BeHe₂⁷⁺ as an unsymmetric line, lowest π state: a two-sided bound from Temple's inequality, with the next level bounded by Sturmians

An electron moves around these fixed nuclei, with positions (x, y, z) in bohr:
  1: charge 4 at (0, 0, 0.1)
  2: charge 2 at (0, 0, 2.5)
  3: charge 2 at (0, 0, −3.26)
E is the lowest level that is odd in x. In atomic units, without the constant repulsion between the nuclei, H = −∇²/2 + V, where V is the sum over the nuclei of −(charge)/(distance from the nucleus). The lowest such state is χ = x times a positive function, as it has no nodes beyond those that its symmetry forces. Since ∇²χ = 0, ∇²(χf) = χΔf, where Δf = ∇²f + 2∇χ·∇f/χ.
A variational calculation with many Gaussians gives E ≈ −3.3675 (computed). It guides the search, but the proof does not rely on it. The task is to bound E from both sides, without a basis set. Proved bounds are rounded outwards at each step, and the window comes from the printed bounds.

Let E₁ be the next level among states that are odd in x and even in y, as the lowest one is. On these states (H − E)(H − E₁) ≥ 0, as no level lies between. For a trial state with mean ⟨H⟩ < E₁ and variance σ² = ⟨H²⟩ − ⟨H⟩², that gives
  ⟨H⟩ − σ²/(E₁ − ⟨H⟩) ≤ E ≤ ⟨H⟩ (Temple's inequality).
E₁ may be replaced by a proved lower bound that is still above ⟨H⟩, but not by a variational estimate, which is too high. So first bound E₁ from below.

Let T = (k² − ∇²)/2. By the Birman–Schwinger principle, H has as many levels below −k²/2 as −kT⁻¹V has eigenvalues above k. For one nucleus of charge Z, that operator's eigenvalues are Z/n, and its eigenfunctions are the Sturmians of shell n, which are hydrogen-like orbitals that all have the exponent k. Keep the shells n ≤ N on each nucleus, and raise its other eigenvalues to Z/(N + 1). In the inner product ⟨f|T|g⟩, that gives
  −kT⁻¹V ≤ C + F,
where the number C is the sum of Z/(N + 1) over the nuclei, and F is the sum of Z(1/n − 1/(N + 1)) times the projection on each shell that is kept. F has finite rank, so its eigenvalues are those of a small matrix of the Sturmians' overlaps. These are polynomials times exponentials, such as (1 + kR) exp(−kR) for two 1s Sturmians a distance R apart. If C plus F's second largest eigenvalue on these states is at most k, then E₁ ≥ −k²/2. Each step tries one more shell on each group of nuclei, up to N = 3, and keeps the best if it gains enough. Here are the smallest such k, rounded up, as shells are added, where N is listed for the groups of nuclei {1}, {2} and {3}:
  N | size of the matrix | C | k | F's two largest eigenvalues | −k²/2, rounded down
  2, 2, 2 | 3 | 2.667 | 3.01 | 0.667, 0.333 | −4.531
  3, 2, 2 | 5 | 2.333 | 2.71 | 1.001, 0.376 | −3.673 (kept)
  2, 3, 2 | 5 | 2.500 | 3 | 0.669, 0.499 | −4.500
  2, 2, 3 | 5 | 2.500 | 3.01 | 0.667, 0.500 | −4.531
  3, 3, 2 | 7 | 2.167 | 2.69 | 1.005, 0.516 | −3.619
  3, 2, 3 | 7 | 2.167 | 2.67 | 1.001, 0.501 | −3.565 (kept)
  3, 3, 3 | 9 | 2.000 | 2.53 | 1.008, 0.524 | −3.201 (kept)
At k = 2.53, the condition was verified in interval arithmetic, which proves E₁ ≥ −3.201.

Terms that are alike share a coefficient, and are written as sums:
  Σ is over all the nuclei
  Σ_A is over nucleus 1
  Σ_B is over nucleus 2
  Σ_K is over the pair (1, 2), 2.4 apart
  Σ_L is over the pair (1, 3), 3.4 apart
  Σ_M is over the pair (2, 3), 5.8 apart
Inside a sum, a is the electron's distance from the first nucleus and b from the second. So |∇a| = 1 and Δa = 4/a, and c = ∇a·∇b is the cosine of the angle between the directions to the two nuclei. Also r² = x² + y² + z².

Now take ψ = χP, with P a combination of Slater-like functions, so that Hψ = χ(VP − ΔP/2). The variance is the mean square of Hψ/ψ − ⟨H⟩, the deviation of the local energy. The tables of regions show where that is large, but do not steer the search. Each round scans a fixed list of functions, with exponents and constants sized from the variational calculation, skipping any that are nearly combinations of those in use. Of the candidates that do not raise ⟨H⟩ too far, it keeps the one that gives the least σ². The others shown are sampled afterwards, favouring a low σ² or ⟨H⟩ but leaving out near-ties with the one kept. These rounds are only computed, and the last state is then treated rigorously.

Using the computed E, draw an exponent at random near 0.9√(−2E), and round it. Start with equal orbitals on all the nuclei, P = Σ(exp(−2.2a)).
Then ⟨H⟩ ≈ −2.29 and σ² ≈ 2.3. As ⟨H⟩ is above −3.201, this gives no lower bound yet.

Round 1. The variance comes from these regions:
  region | probability | share of σ² | mean deviation there
  within 0.5 of nucleus 1 | 2% | under 0.5% | −0.6
  within 0.5 of nucleus 2 | 2% | 23% | 4.3
  within 0.5 of nucleus 3 | 2% | 27% | 5
  in between | 87% | 47% | −0.2
  over 2 from every nucleus | 7% | 3% | −0.8
Some of the candidates have these Laplacians:
  f = Σ_A(exp(−2.2a)/(1 + a)), Δf = Σ_A((−8.8/(a(1 + a)) + 4.84/(1 + a) − 4/(a(1 + a)²) + 4.4/(1 + a)² + 2/(1 + a)³) exp(−2.2a)).
  f = Σ_A(exp(−2.2a)), Δf = Σ_A((4.84 − 8.8/a) exp(−2.2a)).
  f = Σ_L(exp(−2.2a)/(1 + b)), Δf = Σ_L((−8.8/(a(1 + b)) + 4.84/(1 + b) − 4/(b(1 + b)²) + 4.4c/(1 + b)² + 2/(1 + b)³) exp(−2.2a)).
  f = z exp(−4√(1 + r²)), Δf = (16r²z/(1 + r²) + 4r²z/((1 + r²)√(1 + r²)) − 28z/√(1 + r²)) exp(−4√(1 + r²)).
With the coefficients that minimize σ² for each of the 90 candidates, the results include:
  function | its coefficient | ⟨H⟩ | σ²
  Σ_A(exp(−2.2a)/(1 + a)) | 6.0 | −3.067 | 1.63
  Σ_A(exp(−2.2a)) | 120 | −3.349 | 0.0630
  Σ_L(exp(−2.2a)/(1 + b)) | 360 | −3.311 | 0.136
  z exp(−4√(1 + r²)) | no gain (meaning under about 1%)
Keep Σ_A(exp(−2.2a)). Rounded, P = Σ(exp(−2.2a)) + 100 Σ_A(exp(−2.2a)).
Then ⟨H⟩ ≈ −3.349 and σ² ≈ 0.063. Temple's correction is about 0.063/0.15 ≈ 0.42.

Round 2. The variance comes from these regions:
  region | probability | share of σ² | mean deviation there
  within 0.5 of nucleus 1 | 7% | 58% | 0.6
  over 2 from every nucleus | 6% | 1% | −0.05
  elsewhere | 87% | 41% | −0.05
Some of the candidates have these Laplacians:
  f = Σ_A(a³ exp(−2.2a)), Δf = Σ_A((18a − 22a² + 4.84a³) exp(−2.2a)).
  f = Σ_L(a exp(−2.2b)), Δf = Σ_L((4/a − 8.8a/b + 4.84a − 4.4c) exp(−2.2b)).
  f = Σ_A(exp(−2.2a)/(3 + a)), Δf = Σ_A((−8.8/(a(3 + a)) + 4.84/(3 + a) − 4/(a(3 + a)²) + 4.4/(3 + a)² + 2/(3 + a)³) exp(−2.2a)).
  f = exp(−2.2√(1 + r²)), Δf = (4.84r²/(1 + r²) + 2.2r²/((1 + r²)√(1 + r²)) − 11/√(1 + r²)) exp(−2.2√(1 + r²)).
  f = Σ_B(a³ exp(−2.2a)), Δf = Σ_B((18a − 22a² + 4.84a³) exp(−2.2a)).
With the coefficients that minimize σ² for each of the 89 candidates, the results include:
  function | its coefficient | ⟨H⟩ | σ²
  Σ_A(a³ exp(−2.2a)) | 1.6 | −3.3517 | 0.0582
  Σ_L(a exp(−2.2b)) | no gain
  Σ_A(exp(−2.2a)/(3 + a)) | −240 | −3.3588 | 0.0158
  exp(−2.2√(1 + r²)) | 64 | −3.3563 | 0.0187
  z exp(−4√(1 + r²)) | no gain
  Σ_B(a³ exp(−2.2a)) | no gain
Keep Σ_A(exp(−2.2a)/(3 + a)). Rounded, P = Σ(exp(−2.2a)) + 180 Σ_A(exp(−2.2a)) − 240 Σ_A(exp(−2.2a)/(3 + a)).
Then ⟨H⟩ ≈ −3.359 and σ² ≈ 0.016. Temple's correction is about 0.016/0.16 ≈ 0.10.

Round 3. The variance comes from these regions:
  region | probability | share of σ² | mean deviation there
  within 0.5 of nucleus 1 | 6% | 3% | 0.02
  within 0.5 of nucleus 3 | under 0.5% | 1% | 4.0
  over 2 from every nucleus | 7% | 4% | 0.06
  elsewhere | 87% | 92% | −0.01
Some of the candidates have these Laplacians:
  f = Σ_K(exp(−2.2a − 1.1b)), Δf = Σ_K((−8.8/a − 4.4/b + 1.21(5 + 4c)) exp(−2.2a − 1.1b)).
  f = Σ_A(exp(−6a)), Δf = Σ_A((36 − 24/a) exp(−6a)).
  f = Σ_K(exp(−2.2b)/(3 + a)), Δf = Σ_K((−8.8/(b(3 + a)) + 4.84/(3 + a) − 4/(a(3 + a)²) + 4.4c/(3 + a)² + 2/(3 + a)³) exp(−2.2b)).
  f = Σ_L((a + b) exp(−1.1a − 1.1b)), Δf = Σ_L((4/a − 4.4(a + b)/a + 4/b − 4.4(a + b)/b − 4.4(1 + c) + 2.42(1 + c)(a + b)) exp(−1.1a − 1.1b)).
  f = z² exp(−2.2√(3 + r²))/(3 + r²), Δf = (2/(3 + r²) − 19.8z²/((3 + r²)√(3 + r²)) − 18z²/(3 + r²)² + 4.84r²z²/(3 + r²)² + 11r²z²/((3 + r²)²√(3 + r²)) + 8r²z²/(3 + r²)³) exp(−2.2√(3 + r²)).
With the coefficients that minimize σ² for each of the 88 candidates, the results include:
  function | its coefficient | ⟨H⟩ | σ²
  Σ_K(exp(−2.2a − 1.1b)) | 130 | −3.3639 | 0.00774
  Σ_A(exp(−6a)) | 4.0 | −3.3590 | 0.0151
  Σ_K(exp(−2.2b)/(3 + a)) | 140 | −3.3598 | 0.0150
  Σ_L((a + b) exp(−1.1a − 1.1b)) | 2.5 | −3.3584 | 0.0156
  z² exp(−2.2√(3 + r²))/(3 + r²) | 280 | −3.3626 | 0.00831
Keep Σ_K(exp(−2.2a − 1.1b)). Rounded, P = Σ(exp(−2.2a)) + 180 Σ_A(exp(−2.2a)) − 260 Σ_A(exp(−2.2a)/(3 + a)) + 130 Σ_K(exp(−2.2a − 1.1b)).
Then ⟨H⟩ ≈ −3.364 and σ² ≈ 0.0077. Temple's correction is about 0.0077/0.16 ≈ 0.048.

Round 4. The variance comes from these regions:
  region | probability | share of σ² | mean deviation there
  within 0.5 of nucleus 1 | 6% | 11% | 0.02
  within 0.5 of nucleus 3 | under 0.5% | 2% | 4.1
  over 2 from every nucleus | 6% | 8% | 0.03
  elsewhere | 88% | 79% | within ±0.005
Some of the candidates have these Laplacians:
  f = Σ_M((a − b)² exp(−1.1a − 1.1b)), Δf = Σ_M((8(a − b)/a − 4.4(a − b)²/a − 8(a − b)/b − 4.4(a − b)²/b + 4(1 − c) + 2.42(1 + c)(a − b)²) exp(−1.1a − 1.1b)).
  f = Σ_M(exp(−1.76a − 0.44b)), Δf = Σ_M((−7.04/a − 1.76/b + 0.1936(17 + 8c)) exp(−1.76a − 0.44b)).
  f = Σ_K(exp(−2a − 2b)), Δf = Σ_K((−8/a − 8/b + 8 + 8c) exp(−2a − 2b)).
  f = Σ_L(exp(−2.2a − 1.1b)), Δf = Σ_L((−8.8/a − 4.4/b + 1.21(5 + 4c)) exp(−2.2a − 1.1b)).
With the coefficients that minimize σ² for each of the 87 candidates, the results include:
  function | its coefficient | ⟨H⟩ | σ²
  Σ_M((a − b)² exp(−1.1a − 1.1b)) | −35 | −3.3653 | 0.00541
  Σ_M(exp(−1.76a − 0.44b)) | −110 | −3.3657 | 0.00535
  Σ_K(exp(−2a − 2b)) | 170 | −3.3641 | 0.00713
  z exp(−4√(1 + r²)) | −120 | −3.3642 | 0.00704
  Σ_L(a exp(−2.2b)) | −0.25 | −3.3644 | 0.00723
  z² exp(−2.2√(3 + r²))/(3 + r²) | 220 | −3.3655 | 0.00419
  Σ_L(exp(−2.2a − 1.1b)) | 130 | −3.3641 | 0.00673
Keep z² exp(−2.2√(3 + r²))/(3 + r²). Rounded, P = Σ(exp(−2.2a)) + 170 Σ_A(exp(−2.2a)) − 230 Σ_A(exp(−2.2a)/(3 + a)) + 90 Σ_K(exp(−2.2a − 1.1b)) + 200z² exp(−2.2√(3 + r²))/(3 + r²).
Then ⟨H⟩ ≈ −3.365 and σ² ≈ 0.0043. Temple's correction is about 0.0043/0.16 ≈ 0.027.

Round 5. The variance comes from these regions:
  region | probability | share of σ² | mean deviation there
  within 0.5 of nucleus 1 | 6% | 9% | 0.04
  within 0.5 of nucleus 2 | under 0.5% | 1% | −0.6
  within 0.5 of nucleus 3 | under 0.5% | 3% | 3.4
  in between | 87% | 77% | −0.01
  over 2 from every nucleus | 7% | 10% | 0.06
Some of the candidates have these Laplacians:
  f = Σ_L((a² − b²) exp(−4a)), Δf = Σ_L((−32a + 16b²/a + 16a² − 16b² + 16bc) exp(−4a)).
  f = Σ_M(exp(−2.2a − 1.1b)), Δf = Σ_M((−8.8/a − 4.4/b + 1.21(5 + 4c)) exp(−2.2a − 1.1b)).
  f = Σ_K((a² − b²) exp(−4a)), Δf = Σ_K((−32a + 16b²/a + 16a² − 16b² + 16bc) exp(−4a)).
  f = Σ_K(a exp(−2.2b)), Δf = Σ_K((4/a − 8.8a/b + 4.84a − 4.4c) exp(−2.2b)).
  f = z exp(−2.2√(3 + r²))/(3 + r²), Δf = (−15.4z/((3 + r²)√(3 + r²)) − 14z/(3 + r²)² + 4.84r²z/(3 + r²)² + 11r²z/((3 + r²)²√(3 + r²)) + 8r²z/(3 + r²)³) exp(−2.2√(3 + r²)).
  f = Σ_K(a² exp(−2.2b)), Δf = Σ_K((10 − 8.8a²/b + 4.84a² − 8.8ac) exp(−2.2b)).
With the coefficients that minimize σ² for each of the 86 candidates, the results include:
  function | its coefficient | ⟨H⟩ | σ²
  Σ_L((a² − b²) exp(−4a)) | no gain
  Σ_M(exp(−2.2a − 1.1b)) | 7500 | −3.36630 | 0.00263
  Σ_K((a² − b²) exp(−4a)) | −1.5 | −3.36577 | 0.00326
  Σ_K(a exp(−2.2b)) | 0.50 | −3.36566 | 0.00405
  z exp(−2.2√(3 + r²))/(3 + r²) | 140 | −3.36616 | 0.00345
  Σ_K(a² exp(−2.2b)) | no gain
Keep Σ_M(exp(−2.2a − 1.1b)). Rounded, P = Σ(exp(−2.2a)) + 1000 Σ_A(exp(−2.2a)) − 1300 Σ_A(exp(−2.2a)/(3 + a)) + 500 Σ_K(exp(−2.2a − 1.1b)) + 1200z² exp(−2.2√(3 + r²))/(3 + r²) + 8000 Σ_M(exp(−2.2a − 1.1b)).
Then ⟨H⟩ ≈ −3.366 and σ² ≈ 0.0027. Temple's correction is about 0.0027/0.17 ≈ 0.016.
One more round still finds a gain, but only five rounds were planned, so stop here.

For the last state kept, integration with interval arithmetic on boxes, with separate bounds at the nuclei and far away, gives −3.3667 ≤ ⟨H⟩ ≤ −3.3660 and σ² ≤ 0.00273. Temple's correction is at most 0.00273/0.165 ≤ 0.0166, which proves −3.3833 ≤ E ≤ −3.3660, a window of 0.017.